A sum of squares for a cluster–Ising model on a star with three arms

Each site has a spin ½ with Pauli matrices X, Y, Z, and a string is a product of these. Enclose the lowest eigenvalue E₀ of
  (a) H = −2X₁Z₂Z₃Z₄ − Z₁X₂ − Z₁X₃ − Z₁X₄ + X₁X₂ + X₁X₃ + X₁X₄
  (b) H = −2X₁Z₂Z₃Z₄ − Z₁X₂ − Z₁X₃ − Z₁X₄ − Y₁Y₂ − 3Y₁Y₃ − 3Y₁Y₄
  (c) H = −X₁Z₂Z₃Z₄ − Z₁X₂ − Z₁X₃ − Z₁X₄ + 2X₁X₂ + 2X₁X₃ + 2X₁X₄

Bounds are rounded outwards (lower ones down, upper ones up). Unless stated otherwise, percentages come from the rounded numbers as printed.

(a) Giving each term its own lowest eigenvalue, E₀ ≥ −8. The aim is to write the energy as a constant plus squares A†A, whose means cannot be negative. H is unchanged by the site permutations (2 3 4) and (2 3). Average the ground state over the group that these generate, and write ≃ between operators that then have equal means. Then H ≃ −2X₁Z₂Z₃Z₄ − 3Z₁X₂ + 3X₁X₂. In A†A, two strings with real coefficients leave a cross term only if they commute, and a relative factor i reverses that. Take
  A₁ = 3 + 6X₁X₃ + 3iY₁ + 2iZ₂Y₃Z₄
    A₁†A₁ = 58 + 36X₁X₃ − 36Z₁X₃ − 24X₁Z₂Z₃Z₄ + 12Y₁Z₂Y₃Z₄ ≃ 58 + 36X₁X₂ − 36Z₁X₂ − 24X₁Z₂Z₃Z₄ + 12Y₁Y₂Z₃Z₄
Let W = A₁†A₁, and compare it with the energy term by term:
operator | coefficient in W | in 12H
X₁Z₂Z₃Z₄ | −24 | −24
Z₁X₂ | −36 | −36
X₁X₂ | 36 | 36
Y₁Y₂Z₃Z₄ | 12 | 0
1 | 58 | 0
So 12H ≃ W − 58 − 12Y₁Y₂Z₃Z₄. As ⟨W⟩ ≥ 0 and no string's mean exceeds 1 in size, E₀ ≥ (−58 − 12)/12 = −35/6 ≥ −5.8334.

For an upper bound, start from the state with Z₁X₂ = Z₁X₃ = Z₁X₄ = X₁Z₂Z₃Z₄ = 1. With c = cos θ and s = sin θ, U = exp(iθG/2) has U†PU = cP + i·sPG if P anticommutes with G. Apply U for
  G = Y₁, c₁ = 15/17, s₁ = 8/17
Only products of the fixed strings have nonzero means in the starting state, so ⟨X₁Z₂Z₃Z₄⟩ = ⟨Z₁X₂⟩ = ⟨Z₁X₃⟩ = ⟨Z₁X₄⟩ = c₁ = 15/17, ⟨X₁X₂⟩ = ⟨X₁X₃⟩ = ⟨X₁X₄⟩ = −s₁ = −8/17. This gives ⟨H⟩ = −2·(15/17) − 15/17 − 15/17 − 15/17 − 8/17 − 8/17 − 8/17 = −99/17 ≤ −5.8235.

Hence −5.8334 ≤ E₀ ≤ −5.8235, a gap of 0.17% of the trial energy's depth below the spectrum's mean (at 0). Numerically (uncertified) E₀ ≈ −5.83095, so the upper bound has 75% of the slack.

(b) Term by term, E₀ ≥ −12. H is unchanged by the site permutation (3 4). Average the ground state over the group that this generates, and write ≃ between operators that then have equal means. Then H ≃ −2X₁Z₂Z₃Z₄ − Z₁X₂ − 2Z₁X₃ − Y₁Y₂ − 6Y₁Y₃. Take
  A₁ = 5Z₁X₂ − Z₁X₃ − 5Y₁Y₂Z₃Z₄ + Y₁Z₂Y₃Z₄
    A₁² = 52 − 20X₂X₃ − 52X₁Z₂Z₃Z₄ − 20X₁Y₂Y₃Z₄
  A₂ = 4Y₁Y₄ − iX₁Y₂X₄ − iX₁X₂Y₄ − X₂X₄ − 2X₁Z₄ − Y₂Y₄ − 2Y₃Y₄
    A₂†A₂ = 28 − 8Z₁X₂ − 16Z₁X₄ − 8Y₁Y₂ − 16Y₁Y₃ − 4Y₂Y₄ + 4X₁Y₂Y₃Z₄ + 4X₂X₄ + 4Y₂Y₃ ≃ 28 − 8Z₁X₂ − 16Z₁X₃ − 8Y₁Y₂ − 16Y₁Y₃ + 4X₁Y₂Y₃Z₄ + 4X₂X₃
Let W = A₁² + 5A₂†A₂:
operator | in W | in 40H
X₁Z₂Z₃Z₄ | −52 | −80
Z₁X₂ | 5·(−8) = −40 | −40
Z₁X₃ | 5·(−16) = −80 | −80
Y₁Y₂ | 5·(−8) = −40 | −40
Y₁Y₃ | 5·(−16) = −80 | −240
X₂X₃ | −20 + 5·4 = 0 | 0
X₁Y₂Y₃Z₄ | −20 + 5·4 = 0 | 0
1 | 52 + 5·28 = 192 | 0
So 40H ≃ W − 192 − 28X₁Z₂Z₃Z₄ − 160Y₁Y₃. Thus E₀ ≥ (−192 − 28 − 160)/40 = −19/2 = −9.5.

For an upper bound, start from the state with Y₁Y₂ = Y₁Y₃ = X₁Z₂Z₃Z₄ = Y₁Y₄ = 1. Apply U in turn for
  G = X₁Y₂X₄, c₁ = 24/25, s₁ = −7/25
  G = X₁Y₂X₃, c₂ = 40/41, s₂ = −9/41
Then ⟨X₁Z₂Z₃Z₄⟩ = 1, ⟨Z₁X₂⟩ = 0, ⟨Z₁X₃⟩ = −c₁s₂ = 216/1025, ⟨Z₁X₄⟩ = −s₁c₂ = 56/205, ⟨Y₁Y₂⟩ = c₁c₂ = 192/205, ⟨Y₁Y₃⟩ = c₁ = 24/25, ⟨Y₁Y₄⟩ = c₂ = 40/41. This gives ⟨H⟩ = −2 − 216/1025 − 56/205 − 192/205 − 3·(24/25) − 3·(40/41) = −9458/1025 ≤ −9.2273.

Hence −9.5 ≤ E₀ ≤ −9.2273, a gap of 3.0% of the trial energy's depth below the spectrum's mean (at 0). Numerically E₀ ≈ −9.2669, so the lower bound has 85% of the slack. Of the unrounded lower bound's slack in the ground state, in shares rounded to add up, the squares in turn hold 0%, 52%, and the leftover terms 48%.

(c) Term by term, E₀ ≥ −10. H is unchanged by the site permutations (2 3 4) and (2 3). Average the ground state over the group that these generate, and write ≃ between operators that then have equal means. Then H ≃ −X₁Z₂Z₃Z₄ − 3Z₁X₂ + 6X₁X₂. Take
  A₁ = 6 + 8X₁X₃ + 3iY₁X₂X₃ + iZ₂Y₃Z₄
    A₁†A₁ = 110 + 96X₁X₃ − 48Z₁X₂ − 16X₁Z₂Z₃Z₄ + 6Y₁Y₂Z₃Z₄ ≃ 110 + 96X₁X₂ − 48Z₁X₂ − 16X₁Z₂Z₃Z₄ + 6Y₁Y₂Z₃Z₄
Let W = A₁†A₁:
operator | in W | in 16H
X₁Z₂Z₃Z₄ | −16 | −16
Z₁X₂ | −48 | −48
X₁X₂ | 96 | 96
Y₁Y₂Z₃Z₄ | 6 | 0
1 | 110 | 0
So 16H ≃ W − 110 − 6Y₁Y₂Z₃Z₄. Thus E₀ ≥ (−110 − 6)/16 = −29/4 = −7.25.

For an upper bound, start from the state with Z₁X₂ = Z₁X₃ = Z₁X₄ = X₁Z₂Z₃Z₄ = 1. Apply U for
  G = Y₁, c₁ = 3/5, s₁ = 4/5
Then ⟨X₁Z₂Z₃Z₄⟩ = ⟨Z₁X₂⟩ = ⟨Z₁X₃⟩ = ⟨Z₁X₄⟩ = c₁ = 3/5, ⟨X₁X₂⟩ = ⟨X₁X₃⟩ = ⟨X₁X₄⟩ = −s₁ = −4/5. This gives ⟨H⟩ = −3/5 − 3/5 − 3/5 − 3/5 + 2·(−4/5) + 2·(−4/5) + 2·(−4/5) = −36/5 = −7.2.

Hence −7.25 ≤ E₀ ≤ −7.2, a gap of 0.69% of the trial energy's depth below the spectrum's mean (at 0). Numerically E₀ ≈ −7.2111, so the lower bound has 78% of the slack.